Relaxation rate of a facilitated spin chain with a softened constraint

In equilibrium the sites of an infinite chain independently hold 0 or 1, with probabilities 1/9 and 8/9. Site i is redrawn at rate 1 if all of {i + 1, i + 2} are 1, and at rate 1/4 otherwise. Bound the generator's gap Δ.

All bounds are rounded outwards (lower ones down, upper ones up). The percentage width comes from the printed bounds, as does the percentage after “at least”, which is rounded down.

Minus the generator is H = Σhᵢ, where hᵢ = g(1 − average over site i), and the rate g depends on the context, which is written with a dot for that site. Comparison with independent sites gives Δ ≥ 1/4.

On 2 free sites (in parentheses) between fixed ones, the nonzero blocks of H are
(00,01,10,11)00 (and 1 more with this spectrum): [[16,−8,−8,0], [−1,9,0,−8], [−1,0,9,−8], [0,−1,−1,2]]/36, eigenvalues 0, 1/4 (×2), 1/2
(00,01,10,11)10: [[16,−8,−8,0], [−1,33,0,−32], [−1,0,9,−8], [0,−4,−1,5]]/36, characteristic polynomial x(4x − 1)(48x² − 72x + 23), eigenvalues 0, 1/4, (9 − 2√3)/12, (9 + 2√3)/12
(00,01,10,11)11: [[40,−32,−8,0], [−4,36,0,−32], [−1,0,33,−32], [0,−4,−4,8]]/36, characteristic polynomial x(x − 1)(12x² − 27x + 14), eigenvalues 0, (27 − √57)/24, 1, (27 + √57)/24

On 3 free sites, the slowest blocks of H are
(000,001,010,011,100,101,110,111)00 (and 1 more with this spectrum): [[24,−8,−8,0,−8,0,0,0], [−1,17,0,−8,0,−8,0,0], [−1,0,17,−8,0,0,−8,0], [0,−1,−1,34,0,0,0,−32], [−1,0,0,0,17,−8,−8,0], [0,−1,0,0,−1,10,0,−8], [0,0,−1,0,−1,0,10,−8], [0,0,0,−4,0,−1,−1,6]]/36, characteristic polynomial x(4x − 1)²(2x − 1)²(432x³ − 972x² + 684x − 149), eigenvalues 0, 1/4 (×2), 0.433, 1/2 (×2), 0.739, …
(000,001,010,011,100,101,110,111)10: [[24,−8,−8,0,−8,0,0,0], [−1,41,0,−32,0,−8,0,0], [−1,0,17,−8,0,0,−8,0], [0,−4,−1,37,0,0,0,−32], [−1,0,0,0,17,−8,−8,0], [0,−1,0,0,−1,34,0,−32], [0,0,−1,0,−1,0,10,−8], [0,0,0,−4,0,−4,−1,9]]/36, characteristic polynomial x(4x − 1)(48x² − 72x + 23)(5184x⁴ − 18144x³ + 22356x² − 11580x + 2129), eigenvalues 0, 1/4, 0.458, (9 − 2√3)/12, 0.708, …

A short certificate, checked exactly, is M = 0.1{h₁,h₂} + 0.9{h₂,h₃} + {h₁,h₃} + ΣᵢΣ_P aᵢ(P) g(P) Pᵢ ≥ 0, where h = Σg(P) P, with one projector P for each context:
context | g | a₁, a₂, a₃ | g − Σa
·00 | 1/4 | −0.1, −0.2, 0.04 | 0.51
·01 | 1/4 | −0.01, −0.26, 0.01 | 0.51
·10 | 1/4 | −0.35, 0.05, 0.04 | 0.51
·11 | 1 | 0.29, 0.19, 0.01 | 0.51
The anticommutators have total weight 1 at each distance up to 2, as in H², and farther terms commute and have products ≥ 0. So the translates of M add up to at most H² − 0.51H, and Δ ≥ 0.51.

Upper bounds. A test function Σₓe^(ikx)uₓ gives Δ ≤ f/S, its Dirichlet form over its variance, per site. Below, [w] is 1 where the string w occurs and 0 elsewhere. For u = [10] at k = π, f sums probability × rate × |change|² over one direction of each move that contributes: 0(1→0)0 8/729 × 1/36 × 1; 1(1→0)0 64/729 × 1/36 × 4; 1(1→0)10 512/6561 × 1/36 × 1; 1(1→0)11 4096/6561 × 1/9 × 1. S is the Fourier sum of the covariances at all distances, and both come from unrounded values. The best few distinct bounds from each length of string, with k the best multiple of π/2 or π/3 for each u:
u | mean | covariance at distance 0, 1, … | k | S | f | Δ ≤
[0] | 1/9 | 8/81 | 0 | 8/81 | 182/2187 | 91/108
[00] | 1/81 | 80/6561, 8/6561 | 0 | 32/2187 | 248/19683 | 31/36
[10] | 8/81 | 584/6561, −64/6561 | π | 712/6561 | 0.0816 | 0.752
[101] | 64/729 | 0.0801, −0.00771, 0.000963 | π | 0.09743 | 0.08267 | 0.849
[110] | 64/729 | 0.0801, −0.00771, −0.00771 | π/2 | 0.09550 | 0.07448 | 0.780
[1110] | 512/6561 | 0.0719, −0.00609, −0.00609, −0.00609 | 2π/3 | 0.0719 | 0.0629 | 0.875
[11110] | 0.0694 | 0.0646, −0.00481, −0.00481, −0.00481, … | 2π/3 | 0.06937 | 0.06844 | 0.987
[111110] | 0.0617 | 0.0579, −0.00380, −0.00380, −0.00380, … | 2π/3 | 0.0655 | 0.0715 | 1.10
Optimizing u on 2, 3, 7, 9 sites (2, 4, 64, 256 parameters, 0.5 s) gives Δ ≤ 0.740, 0.684, 0.66273, 0.66265.

Lower bounds. Let εₘ be the least nonzero level of m consecutive terms with the worst fixed boundary. Terms more than 2 apart commute, so their products are ≥ 0, and ‖h‖ ≤ 1. Squaring the block and adding its translates, as Knabe did, then gives Δ ≥ (mεₘ − 2²)/(m − 2), which no length below makes positive. More flexibly, a semidefinite program makes Σᵢⱼhᵢhⱼ/(m − |i − j|) − γΣhᵢ/m + Y⊗1 − 1⊗Y ≥ 0 on the block, where Y acts on the excited states of m − 1 terms, within each class of strings that they connect. Over all translates Y cancels and only distant products are missing, so H² ≥ γH and Δ ≥ γ.
m | largest matrix | εₘ ≥ | that boundary | unknowns in Y | γ | seconds
3 | 8 | 1/4 | …00 | 24 | 0.545 | 0.03
4 | 16 | 1/4 | …00 | 112 | 0.586 | 0.05
5 | 32 | 1/4 | …00 | 480 | 0.6592 | 0.1
6 | 64 | 1/4 | …00 | 1984 | 0.66173 | 3
7 | 128 | 0.249999 | …00 | 8064 | 0.66252 | 85
8 | 256 | 0.249999 | …00 | – | not run | 0.1

What mattered at m = 6. Each version of that inequality is limited by a worst block state (uncertified), whose products at distance 0, 1, … add up to about the best γ, in units of its energy. With Y = 0 it has ≈0, ≈0, ≈0, ≈0, 40, 60% of its energy on successive terms (averaged over degenerate states), whereas Y forces equal shares.
version | % of its energy in the leading contexts | products by distance | γ
Y = 0 | ·10: 56, ·00: 24, ·01: 20 | 0.250, ≈0, ≈0, ≈0, ≈0, ≈0 | 0.249
no products beyond distance 2 | ·10: 44, ·11: 22, ·01: 22, ·00: 12 | 0.416, 0.035, 0.115 | 0.566
full | ·11: 66, ·10: 16, ·01: 13, ·00: 5 | 0.743, −0.057, −0.047, 0.014, 0.008, 0.001 | 0.66173

So 0.66252 ≤ Δ ≤ 0.66265, a width of 0.020% of the upper bound. The level ε₈ ≤ 0.250001, with ≈0, ≈0, ≈0, ≈0, ≈0, ≈0, 40, 60% of its energy on successive terms (averaged over its degenerate states), lies at least 62% below Δ: the ends put it inside the bulk gap.